A one-particle bond with moving nuclei: (t, t, μ⁻)

With rounded mass ratios and Coulomb forces alone, (t, t, μ⁻) has masses 27, 27 and 1 and charges 1, 1 and −1. In the 3D continuum (ħ = 1),
H = p₁²/54 + p₂²/54 + p₃²/2 + 1/r₁₂ − 1/r₁₃ − 1/r₂₃.
E is the bottom of the spectrum at zero total momentum, with no exchange symmetry imposed.

Final and intermediate bounds are rounded outwards (lower ones down, upper ones up) unless uncertified, with their coefficients and those of P rounded in the safe direction. The gap comes from the printed bounds.

1. Trial states. Any state's mean energy bounds E from above. With R = r₁₂, take ψ² = Rⁿ exp(−r₁₃ − r₂₃ − (b − 1)R). Integrating out particle 3 leaves R the weight (3 + 3R + R²)Rⁿ⁺²e^(−bR), and a factor 1/r₁₃ replaces the bracket by 3 + 3R. Below, the integrals are in units of n!/bⁿ⁺¹. By parts, ψ = e^(−F) has ⟨pᵢ²⟩ = ⟨∇ᵢ²F⟩/2. With ⟨1/r₂₃⟩ = ⟨1/r₁₃⟩, that gives ⟨p₃²⟩ = ⟨1/r₁₃⟩ and ⟨p₁²⟩ = ⟨p₂²⟩ = ⟨2/r₁₃ + 2(b − 1)/R − n/R²⟩/4. The kinetic energy is T = (14/27)⟨1/r₁₃⟩ + (2(b − 1)⟨1/R⟩ − n⟨1/R²⟩)/108, and the net attraction is V = 2⟨1/r₁₃⟩ − ⟨1/R⟩. The best dilation gives −V²/(4T). A scan up to n = 24 suggests the last of these:
n = 0, b = 1.1: the norm is 6/1.1² + 18/1.1³ + 24/1.1⁴ ≈ 34.87467, and ⟨1/r₁₃⟩ ≈ (6/1.1² + 18/1.1³)/34.87467 ≈ 0.529965 and ⟨1/R⟩ ≈ (3/1.1 + 6/1.1² + 6/1.1³)/34.87467 ≈ 0.349647.
So T ≤ 0.27545, V ≥ 0.71028 and E ≤ −0.71028²/(4·0.27545) ≤ −0.4578.
n = 3, b = 2.3: the norm is 60/2.3² + 360/2.3³ + 840/2.3⁴ ≈ 70.9474, and ⟨1/r₁₃⟩ ≈ (60/2.3² + 360/2.3³)/70.9474 ≈ 0.57691, ⟨1/R⟩ ≈ (12/2.3 + 60/2.3² + 120/2.3³)/70.9474 ≈ 0.37242 and ⟨1/R²⟩ ≈ (3 + 12/2.3 + 20/2.3²)/70.9474 ≈ 0.16911.
So T ≤ 0.30341, V ≥ 0.78140 and E ≤ −0.78140²/(4·0.30341) ≤ −0.5031.
n = 9, b = 4.4: the norm is 330/4.4² + 3960/4.4³ + 17160/4.4⁴ ≈ 109.316304, and ⟨1/r₁₃⟩ ≈ (330/4.4² + 3960/4.4³)/109.316304 ≈ 0.5811856, ⟨1/R⟩ ≈ (30/4.4 + 330/4.4² + 1320/4.4³)/109.316304 ≈ 0.3600515 and ⟨1/R²⟩ ≈ (3 + 30/4.4 + 110/4.4²)/109.316304 ≈ 0.1417904.
So T ≤ 0.31221, V ≥ 0.80231 and E ≤ −0.80231²/(4·0.31221) ≤ −0.5154.

2. Fixed nuclei, from below. Dropping p₁² and p₂² can only lower E (Brattsev and Epstein). With r₁ and r₂ for r₁₃ and r₂₃, E is at least the least value of ε + 1/R, where ε is the lowest level of h = −∇²/2 − 1/r₁ − 1/r₂ with centres R apart. Put ξ = (r₁ + r₂)/R, η = (r₂ − r₁)/R, x = η² and ψ = (ξ + c)^σ·e^(−pξ)P(x), with σ = 2R/(2p) − 1. Then hψ/ψ + 2p²/R² = (GP/P − f)/(2r₁r₂), where y = 1/(ξ + c),
f = σ[2pc + σ + 1 − 2(p(c² − 1) + cσ)y + (σ − 1)(c² − 1)y²] and GP = (1 − x)(p²P − 2P′ − 4xP″) + 4xP′.
By Barta's inequality, P > 0 and GP ≥ P·max f prove that h is at least −2p²/R². P comes from the power series, and a polynomial is nonnegative on [0, 1] if its coefficients' running sums are.
R = 1.5, p = 1.19: σ = 3/2.38 − 1 ≈ 0.26050, and c = 0.9 gives f ≤ 0.887 − 0.004y + 0.037y² ≤ 0.896 for 0 < y ≤ 1/1.9. P = 1 + 0.26x + 0.02x² has GP − 0.896P = 0.0001 + 0.039126x + 0.042216x² − 0.028322x³ ≥ 0. So R²ε ≥ −2.8322.
R = 3.3, p = 2.2: σ = 6.6/4.4 − 1 = 0.5, and c = 0.9 gives f ≤ 2.73 − 0.032y + 0.048y² ≤ 2.73 for 0 < y ≤ 1/1.9. P = 1 + 1.05x + 0.3x² has GP − 2.73P = 0.01 + 0.0755x + 1.551x² − 1.452x³ ≥ 0. So R²ε ≥ −9.68.
R = 8.7, p = 4.84: σ = 17.4/9.68 − 1 ≈ 0.79752, and c = 0.9 gives f ≤ 8.382 + 0.322y + 0.031y² ≤ 8.561 for 0 < y ≤ 1/1.9. P = 1 + 7.432x + 10.97x² + 6.945x³ + 2.463x⁴ + 0.569x⁵ has GP − 8.561P = 0.0006 + 0.0001072x + 0.0156028x² + 0.017815x³ + 0.0467178x⁴ + 13.3507046x⁵ − 13.3291664x⁶ ≥ 0. So R²ε ≥ −46.8512.

3. Between those distances. R²ε is concave, since in units of R the operator R²h is linear in R. So it lies above its chords, and for U = ε + 1/R:
R ≤ 0.73: the united atom gives R²ε ≥ −2R², and U ≥ −0.631.
0.73 to 1.5: R²ε ≥ 0.609 − 2.295R, so U ≥ 0.609/R² − 1.295/R ≥ −0.689, with the minimum at R ≈ 0.941.
1.5 to 3.3: R²ε ≥ 2.875 − 3.805R, so U ≥ 2.875/R² − 2.805/R ≥ −0.685, with the minimum at R ≈ 2.05.
3.3 to 8.7: R²ε ≥ 13.037 − 6.884R, so U ≥ 13.037/R² − 5.884/R ≥ −0.664, with the minimum at R ≈ 4.43.
R ≥ 8.7: ε rises with R (Lieb and Simon), so U ≥ −46.8512/8.7² ≥ −0.619.
So E ≥ −0.689.

Result: −0.689 ≤ E ≤ −0.5154. The gap is 33.7% of the trial state's total binding, 0.5154. The continuum starts with the atom of particles 1 and 3, at −(27/28)·1²/2 = −27/56. So the system is bound by at least 0.0332, which the state with n = 0 fails to prove. The exact fixed-nucleus curve, which guided each R and p, would give −0.603 as the lower bound (uncertified).